Two-dimensional OHe⁹⁺ at a bond length of 0.2: a short moment bootstrap, with its complete proof

An electron moves in the xz plane around two fixed nuclei on the z axis: A, of charge 8, at z = −0.1, and B, of charge 2, at z = 0.1. Its distances are a from A and b from B. E is the ground-state energy. In atomic units, without the constant Coulomb energy between A and B,
  H = −∇²/2 + V, with V = −8/a − 2/b.
A large variational calculation gives E ≈ −138.634 (computed), and the continuum starts at 0. The task is to bound E from below without a basis set, by a proof that can be checked by hand.

Use the elliptic coordinates λ = 5(a + b) and μ = 5(a − b), and let p = λ² − μ², so that λ ≥ 1, −1 ≤ μ ≤ 1 and V = 60μ/p − 100λ/p. The lowest state is unique and has no nodes, so it is a function of λ and μ. With Δ = ∇²,
  |∇λ|² = 100(λ² − 1)/p, |∇μ|² = 100(1 − μ²)/p, ∇λ·∇μ = 0, Δλ = 100λ/p, Δμ = −100μ/p.

Let ψ be the lowest state, ⟨X⟩ the mean of X with weight |ψ|², and g = ∇ ln ψ. For any function f, ⟨f(H − E)⟩ = 0, which after integrating by parts reads
  ⟨f|g|²/2 + f(V − E) − Δf/4⟩ = 0.
For any vector field Y, integrating by parts gives
  ⟨Y·g + div Y/2⟩ = 0,
where div(h∇v) = ∇h·∇v + hΔv. Here Y and ∇f must stay bounded near the charges, have no jumps, and grow at most like a power, so that no boundary term is left. The bootstrap keeps a few of these identities, forgets that they come from a wave function, and allows any probability distribution of the configuration and of g that satisfies them. The bound is the lowest energy of any allowed distribution. An identity that this distribution already satisfies can't improve it alone. One that it violates may not either, if other distributions tie with it. To prove a bound, add the identities with multipliers, so that f and Y become sums. Completing the square in g gives
  ⟨f(V − E) − Δf/4 + div Y/2 − |Y|²/(2f)⟩ ≤ 0, provided that f ≥ 0.
So if the function in these brackets is nowhere negative with E₀ in place of E, then (E − E₀)⟨f⟩ ≥ 0, and E ≥ E₀. “Proved” means that this was verified rigorously for all configurations by Bernstein subdivision. Proved bounds are rounded outwards. Limits are for ε → 0⁺, and a vanishing probability can still add to a mean that is large there. The distributions are rounded, so they meet even the kept identities only to within about 3% of their terms.

Each round scans a list of 18 simple identities for single additions, taking each f with its matching Y. It also looks for groups, by adding all the identities up to some degree and, if they gain, dropping the least useful in turn. It sets aside additions that gain too little, are numerically doubtful, or would bring more than 6 new identities or 12 in all. Of the rest it keeps the one with the largest estimate of ln(old gap/new gap)/(n + 1), even if another has a better bound. Here n is the number of identities added, and the gap is to the computed E. Any other additions shown are picked afterwards, and only if their bounds are worse and don't nearly tie. The tests on the distributions also come afterwards, and play no part in the choice.

Start with (1) and (2):
  (1) f = 1: ⟨|g|²⟩/2 + 60⟨μ/p⟩ − 100⟨λ/p⟩ − E = 0.
  (2) Y = ∇λ: ⟨∇λ·g⟩ + 50⟨λ/p⟩ = 0.
With f = 1 and Y = 3.2∇λ, E ≥ −520 is proved.
The allowed distribution with the lowest energy is about this one (computed), which no wave function has:
  probability 1 at λ = 1/ε + 1, μ = 0 (far away, in the midplane), with g = −3.2∇λ
  probability 13ε at λ = 1, μ = ε − 1 (at A), with g = −3.2∇λ

Round 1. Some of the candidate identities, tested on this distribution with E = −520:
  (3) Y = ∇μ: ⟨∇μ·g⟩ − 50⟨μ/p⟩ = 0.
    Here the left side is 0 + 325 ≈ 325.
  (4) f = λ: ⟨λ|g|²⟩/2 − 25⟨λ/p⟩ − 100⟨λ²/p⟩ + 60⟨λμ/p⟩ − E⟨λ⟩ = 0.
    Here the left side tends to +∞.
  (5) Y = λ∇λ: ⟨λ∇λ·g⟩ + 100⟨λ²/p⟩ − 50⟨1/p⟩ = 0.
    Here the left side tends to −∞.
  (6) Y = μ∇λ: ⟨μ∇λ·g⟩ + 50⟨λμ/p⟩ = 0.
    Here the left side is 0 − 325 ≈ −325.
  (7) Y = μ∇μ: ⟨μ∇μ·g⟩ + 50⟨1/p⟩ − 100⟨μ²/p⟩ = 0.
    Here the left side is 0 + 325 − 650 ≈ −325.
Adding identities to those kept so far would give (computed):
  (3): E ≥ −200
  (4) and (5): E ≥ −485
  (6): no gain (meaning under about 1% of what is left to gain)
  (3) and (7): E ≥ −146
  (7): E ≥ −173
Keep (3) and (7). With f = 1 and Y = 1.67∇λ + (1.22 − 0.36μ)∇μ, E ≥ −145.9 is proved.
The allowed distribution with the lowest energy is about this one (computed), which no wave function has:
  probability 0.934 at λ = 1.163, μ = −0.87 (0.029 from A), with g = −1.67∇λ − 1.53∇μ
  probability 0.066 at λ = 1.15, μ = 1 (on the axis, 0.015 from B), with g = −1.67∇λ − 0.86∇μ

Round 2. Some of the candidate identities, tested on this distribution with E = −145.9:
  (8) f = μ: ⟨μ|g|²⟩/2 + 25⟨μ/p⟩ − 100⟨λμ/p⟩ + 60⟨μ²/p⟩ − E⟨μ⟩ = 0.
    Here the left side is −97 − 29 + 135 + 83 − 109 ≈ −17.
  (6) as above.
    Here the left side is 69.3 − 67.6 ≈ 1.7.
  (9) Y = μ²∇μ: ⟨μ²∇μ·g⟩ + 100⟨μ/p⟩ − 150⟨μ³/p⟩ = 0.
    Here the left side is −44 − 116 + 124 ≈ −36.
  (4) as above.
    Here the left side is 152 − 51 − 239 − 81 + 170 ≈ −49.
  (5) as above.
    Here the left side is −120 + 239 − 89 ≈ 30.
Adding identities to those kept so far would give (computed):
  (6) and (8): E ≥ −141.3
  (9): E ≥ −140.3
  (6): no gain
  (4) and (5): no gain
Keep (9). The optimum is near f = 1 and Y = 1.63∇λ + (1.37 − 0.378μ − 0.17μ²)∇μ.
The search goes on, and adds identities in one more round. A short proof is then sought for each round in turn, from the last back, and this is the latest round that gives one. The best bound proved along the way, by Bernstein subdivision, is E ≥ −139.1, with f = 1 − 0.246μ + 0.005λ² − 0.178μ² and Y = (1.59665 + 0.044λ − 0.4μ − 0.3μ²)∇λ + (1.31805 − 0.815μ − 0.38μ²)∇μ.

No short proof is found for E₀ = −140.5 or −141, so settle for E₀ = −142. Try larger and larger scales for the multipliers, rounding them to whole numbers one at a time and optimizing the rest again. The shortest proof found has f = 50 and Y = 81∇λ + (68 − 19μ − 8μ²)∇μ. Then
  Δf = 0
  div Y = −100(19 − 81λ + 84μ − 38μ² − 24μ³)/p
  |Y|² = 656100(λ² − 1)/p + 100(1 − μ²)(68 − 19μ − 8μ²)²/p
  U = f(V − E₀) − Δf/4 + div Y/2 = −50(19 + 19λ + 24μ − 142p − 38μ² − 24μ³)/p
No term of f is negative, so it remains to show that 2fU ≥ |Y|². Multiply by D = λ² − μ², which is positive:
  2DU = −1900 − 1900λ − 2400μ + 14200λ² − 10400μ² + 2400μ³
  D|Y|² = −193700 − 258400μ + 656100λ² − 535100μ² + 288800μ³ + 79100μ⁴ − 30400μ⁵ − 6400μ⁶
  N = D(2fU − |Y|²) = 98700 − 95000λ + 138400μ + 53900λ² + 15100μ² − 168800μ³ − 79100μ⁴ + 30400μ⁵ + 6400μ⁶
Put λ = 1 + w and μ = 2v − 1, with 0 ≤ v ≤ 1 and w ≥ 0. Then
  N = 63600v + 12800w − 644400v² + 53900w² + 2588800v³ − 2161600v⁴ − 256000v⁵ + 409600v⁶
    = 57975v(1 − 5v)²(1 − v) + 75v(1 − v)²(75 + 1987v²) + 405025v³(1 − v)²(1 − v²)/2 + 25v²(1 − v²)²(366 + 16201v)/2 + 12800w + 53900w²
In the final forms, every term is a product of squares and of factors that are nonnegative in the allowed ranges, so N ≥ 0 everywhere, and E ≥ −142.